A ferromagnet with one antiferromagnetic bond on an open ladder of three rungs

For spins ½, Dᵢⱼ = 1/4 − Sᵢ·Sⱼ projects a pair on its singlet. Up to which K is the polarized state, of energy 0, a ground state?
  (a) H = D₁₂ + 4D₁₃ + D₂₄ + D₃₄ + D₄₆ + D₅₆ − K·D₃₅
  (b) H = D₁₂ + D₁₃ + D₂₄ + D₃₄ + D₃₅ + D₅₆ − K·D₄₆
  (c) H = 4D₁₂ + D₁₃ + 2D₃₄ + D₃₅ + D₄₆ + 2D₅₆ − K·D₂₄
  (d) H = D₁₂ + 3D₁₃ + 3D₂₄ + 3D₃₅ + 3D₄₆ + D₅₆ − K·D₃₄

Bounds are rounded outwards (lower ones down, upper ones up).

(a) By the octopus inequality of Caputo, Liggett and Richthammer, a star of positive couplings obeys Σᵢ JᵢDₖᵢ ≥ Σ JᵢJⱼDᵢⱼ/ΣJ, summed over the pairs of its ends, just as a star of conductances equals a mesh. Remove sites 1, 2, 4 and 6 in turn:
  D₁₂ + 4D₁₃ ≥ (4/5)D₂₃
  (4/5)D₂₃ + D₂₄ ≥ (4/9)D₃₄, making (13/9)D₃₄
  (13/9)D₃₄ + D₄₆ ≥ (13/22)D₃₆
  (13/22)D₃₆ + D₅₆ ≥ (13/35)D₃₅
So H ≥ (13/35 − K)D₃₅, whatever the number of flipped spins.

One flipped spin with amplitudes cᵢ has 2⟨ψ|Dᵢⱼ|ψ⟩ = (cᵢ − cⱼ)². Take the network's voltages, in reverse order: c₃ = 35, c₅ = 0,
  c₆ = (22c₅ + 13c₃)/35 = 13
  c₄ = (13c₃ + 9c₆)/22 = 26
  c₂ = (5c₄ + 4c₃)/9 = 30
  c₁ = (c₂ + 4c₃)/5 = 34
Then 2⟨ψ|H|ψ⟩ = 4² + 4·1² + 4² + 9² + 13² + 13² − 35²K = 455 − 1225K. The threshold is exactly K = 13/35 ≈ 0.3714.

Subtracting the mean of c leaves this unchanged, and makes the squared norm 4126 − 138²/6 = 952. At K = 1, then, the ground-state energy is at least 13/35 − 1 = −22/35 ≥ −0.6286 and at most (455 − 1225)/(2·952) = −55/136 ≤ −0.4044. Numerically (uncertified) it is −0.441.

(b) Remove sites 1, 2, 3 and 5 in turn:
  D₁₂ + D₁₃ ≥ (1/2)D₂₃
  (1/2)D₂₃ + D₂₄ ≥ (1/3)D₃₄, making (4/3)D₃₄
  (4/3)D₃₄ + D₃₅ ≥ (4/7)D₄₅
  (4/7)D₄₅ + D₅₆ ≥ (4/11)D₄₆
So H ≥ (4/11 − K)D₄₆.

The voltages are c₄ = 11, c₆ = 0,
  c₅ = (7c₆ + 4c₄)/11 = 4
  c₃ = (4c₄ + 3c₅)/7 = 8
  c₂ = (2c₄ + c₃)/3 = 10
  c₁ = (c₂ + c₃)/2 = 9
Then 2⟨ψ|H|ψ⟩ = 1² + 1² + 1² + 3² + 4² + 4² − 11²K = 44 − 121K. The threshold is exactly K = 4/11 ≈ 0.3636.

The squared norm becomes 382 − 42²/6 = 88. At K = 1, then, the ground-state energy is at least 4/11 − 1 = −7/11 ≥ −0.6364 and at most (44 − 121)/(2·88) = −7/16 = −0.4375. Numerically it is −0.500.

(c) Remove sites 1, 5, 6 and 3 in turn:
  4D₁₂ + D₁₃ ≥ (4/5)D₂₃
  D₃₅ + 2D₅₆ ≥ (2/3)D₃₆
  (2/3)D₃₆ + D₄₆ ≥ (2/5)D₃₄, making (12/5)D₃₄
  (4/5)D₂₃ + (12/5)D₃₄ ≥ (3/5)D₂₄
So H ≥ (3/5 − K)D₂₄.

The voltages are c₂ = 20, c₄ = 0,
  c₃ = (3c₄ + c₂)/4 = 5
  c₆ = (3c₄ + 2c₃)/5 = 2
  c₅ = (c₃ + 2c₆)/3 = 3
  c₁ = (4c₂ + c₃)/5 = 17
Then 2⟨ψ|H|ψ⟩ = 4·3² + 12² + 2·5² + 2² + 2² + 2·1² − 20²K = 240 − 400K. The threshold is exactly K = 3/5 = 0.6.

The squared norm becomes 727 − 47²/6 = 2153/6. At K = 1, then, the ground-state energy is at least 3/5 − 1 = −2/5 = −0.4 and at most (240 − 400)/(2·(2153/6)) = −480/2153 ≤ −0.2229. Numerically it is −0.245.

(d) Remove sites 1, 2, 5 and 6 in turn:
  D₁₂ + 3D₁₃ ≥ (3/4)D₂₃
  (3/4)D₂₃ + 3D₂₄ ≥ (3/5)D₃₄
  3D₃₅ + D₅₆ ≥ (3/4)D₃₆
  (3/4)D₃₆ + 3D₄₆ ≥ (3/5)D₃₄, making (6/5)D₃₄
So H ≥ (6/5 − K)D₃₄.

The voltages are c₃ = 5, c₄ = 0,
  c₆ = (4c₄ + c₃)/5 = 1
  c₅ = (3c₃ + c₆)/4 = 4
  c₂ = (4c₄ + c₃)/5 = 1
  c₁ = (c₂ + 3c₃)/4 = 4
Then 2⟨ψ|H|ψ⟩ = 3² + 3·1² + 3·1² + 3·1² + 3·1² + 3² − 5²K = 30 − 25K. The threshold is exactly K = 6/5 = 1.2.

The squared norm becomes 59 − 15²/6 = 43/2. At K = 2, then, the ground-state energy is at least 6/5 − 2 = −4/5 = −0.8 and at most (30 − 50)/(2·(43/2)) = −20/43 ≤ −0.4651. Numerically it is −0.500.